Temple and Lehmann bounds for an ion with a frozen exponential core in the d wave

In the continuum in three dimensions, H = −½∇² + V(r) in atomic units, with V(r) = −6/r − 2(1/r + 1)e^(−2r). Bound the lowest level E with ℓ = 2, using N-term polynomials in r times r³ e^(−2.5r) or in r² times r³ e^(−0.7r²) as reduced radial functions. Errors are relative to the binding energy.

Bounds are rounded outwards (lower ones down, upper ones up), and Temple's parameter ρ is rounded down. Errors and the gap come from the printed numbers; errors marked "under" are worst cases, rounded up.

Temple's bound, E ≥ ⟨H⟩ − σ²/(ρ − ⟨H⟩) with σ² = ⟨H²⟩ − ⟨H⟩², follows from (H − E)(H − ρ) ≥ 0. It needs a ρ above ⟨H⟩ and no higher than the rest of this sector's spectrum. Interval arithmetic shows V + 3/r² ≥ −1.181 + 0.16457728/sinh²(0.56r) − 4.05517728 sech²(0.56r). That Pöschl–Teller potential, a constant plus ½[α²s(s − 1)/sinh²(αr) − α²b(b + 1) sech²(αr)] with α = 0.56, s = 1.64 and b = 4.61, adds ½[−α²(b − s − 2n)²] to that constant for n nodes. It therefore has its second level at −1.181 + ½[−(0.56·0.97)²] ≈ −1.3285, so take ρ = −1.33. For reference, node counting gives −2.29543672 < E < −2.29543671. The tables give the N-term Ritz upper bound, that state's variance and Temple bound, and Lehmann's lower bound. Brackets give errors from the middle of the node count's interval.

For u = r³ e^(−2.5r), Hu/u = 1.5/r − 3.125 − 2e^(−2r)/r − 2e^(−2r). ⟨1/r⟩ = 5/6 ≈ 0.833333, ⟨e^(−2r)/r⟩ = 78125/705894 ≈ 0.110675 and ⟨e^(−2r)⟩ = 78125/823543 ≈ 0.0948645, so ⟨H⟩ ≈ −2.2860795. The square is 2.25/r² − 9.375/r + 9.765625 − 6e^(−2r)/r² + 6.5e^(−2r)/r + 12.5e^(−2r) + 4e^(−4r)/r² + 8e^(−4r)/r + 4e^(−4r), so ⟨H²⟩ ≈ 1.875000 − 7.812500 + 9.765625 − 0.929672 + 0.719389 + 1.185806 + 0.176407 + 0.196008 + 0.065336 ≈ 5.24140 and σ² ≈ 0.01524. Temple subtracts 0.01524/0.9561 ≈ 0.01594.
With u normalized and ru added, the matrices of 1, H and H² are S ≈ [[1, 1.4], [1.4, 2.24]], H ≈ [[−2.28608, −3.25446], [−3.25446, −4.80656]] and G ≈ [[5.2414, 7.53077], [7.53077, 11.309]]. From the unrounded entries, Ritz's equation is λ² + 2.910349λ + 1.416737 ≈ 0. Lehmann's bound, the best Temple bound in the span, is the root below ρ of det(G − ρH − λ(H − ρS)), here λ² + 1.022017λ − 2.946539 ≈ 0.
N | Ritz | its σ² | its Temple bound | Lehmann
1 | −2.28607 (0.41%) | 0.01524 | −2.3021 (0.29%) | −2.3021 (0.29%)
2 | −2.2923 (0.14%) | 0.0182 | −2.312 (0.72%) | −2.3021 (0.29%)
3 | −2.295412 (0.0011%) | 0.000348 | −2.29578 (0.015%) | −2.29558 (0.0062%)
4 | −2.2954294 (0.00032%) | 0.0000832 | −2.295516 (0.0035%) | −2.295460 (0.0010%)
6 | −2.295436711 (under 4×10⁻⁷%) | 3.56×10⁻⁷ | −2.29543708 (0.000016%) | −2.29543701 (0.000013%)
At N = 6 (70 ms), the Ritz state's innermost 1% of probability carries 83% of σ², and its outermost 1% carries 1%. The node count's ρ = −1.23 would take Lehmann's bound to −2.29543697 (0.000011%).

For u = r³ e^(−0.7r²), Hu/u = −6/r + 4.9 − 0.98r² − 2e^(−2r)/r − 2e^(−2r). ⟨1/r⟩ = 16√35/(75√π) ≈ 0.712062, ⟨r²⟩ = 5/2 = 2.5, ⟨e^(−2r)/r⟩ ≈ 0.0586432 and ⟨e^(−2r)⟩ ≈ 0.0648841, so ⟨H⟩ ≈ −2.06943. The square is 36/r² − 58.8/r + 24.01 + 11.76r − 9.604r² + 0.9604r⁴ + 24e^(−2r)/r² + 4.4e^(−2r)/r − 19.6e^(−2r) + 3.92r e^(−2r) + 3.92r²e^(−2r) + 4e^(−4r)/r² + 8e^(−4r)/r + 4e^(−4r), so ⟨H²⟩ ≈ 20.16000 − 41.86925 + 24.01000 + 17.94396 − 24.01000 + 7.71750 + 1.43502 + 0.25803 − 1.27173 + 0.31093 + 0.41377 + 0.04195 + 0.06475 + 0.02866 ≈ 5.2336 and σ² ≈ 0.9511. Temple subtracts 0.9511/0.7394 ≈ 1.286.
Adding r²u gives S ≈ [[1, 2.5], [2.5, 8.03571]], H ≈ [[−2.06943, −5.14983], [−5.14983, −13.4849]] and G ≈ [[5.2336, 12.2371], [12.2371, 32.6566]]. From the unrounded entries, Ritz's equation is λ² + 2.44442λ + 0.775711 ≈ 0. Lehmann's is λ² + 1.45638λ − 5.94440 ≈ 0.
N | Ritz | its σ² | its Temple bound | Lehmann
1 | −2.069 (9.9%) | 0.951 | −3.36 (46%) | −3.36 (46%)
2 | −2.069 (9.9%) | 0.963 | −3.38 (47%) | −3.28 (43%)
3 | −2.215 (3.5%) | 0.660 | −2.97 (29%) | −2.70 (18%)
4 | −2.221 (3.2%) | 0.669 | −2.98 (30%) | −2.69 (17%)
6 | −2.261 (1.5%) | 0.514 | −2.82 (23%) | −2.54 (11%)
8 | −2.276 (0.85%) | 0.402 | −2.71 (18%) | −2.48 (8.0%)
At N = 8 (1.5 s), the Ritz state's innermost 1% of probability carries 67% of σ², and its outermost 1% carries 2%.

With ρ = −1.33, the tables give at best −2.29543701 ≤ E ≤ −2.295436711, a gap of 0.000013%.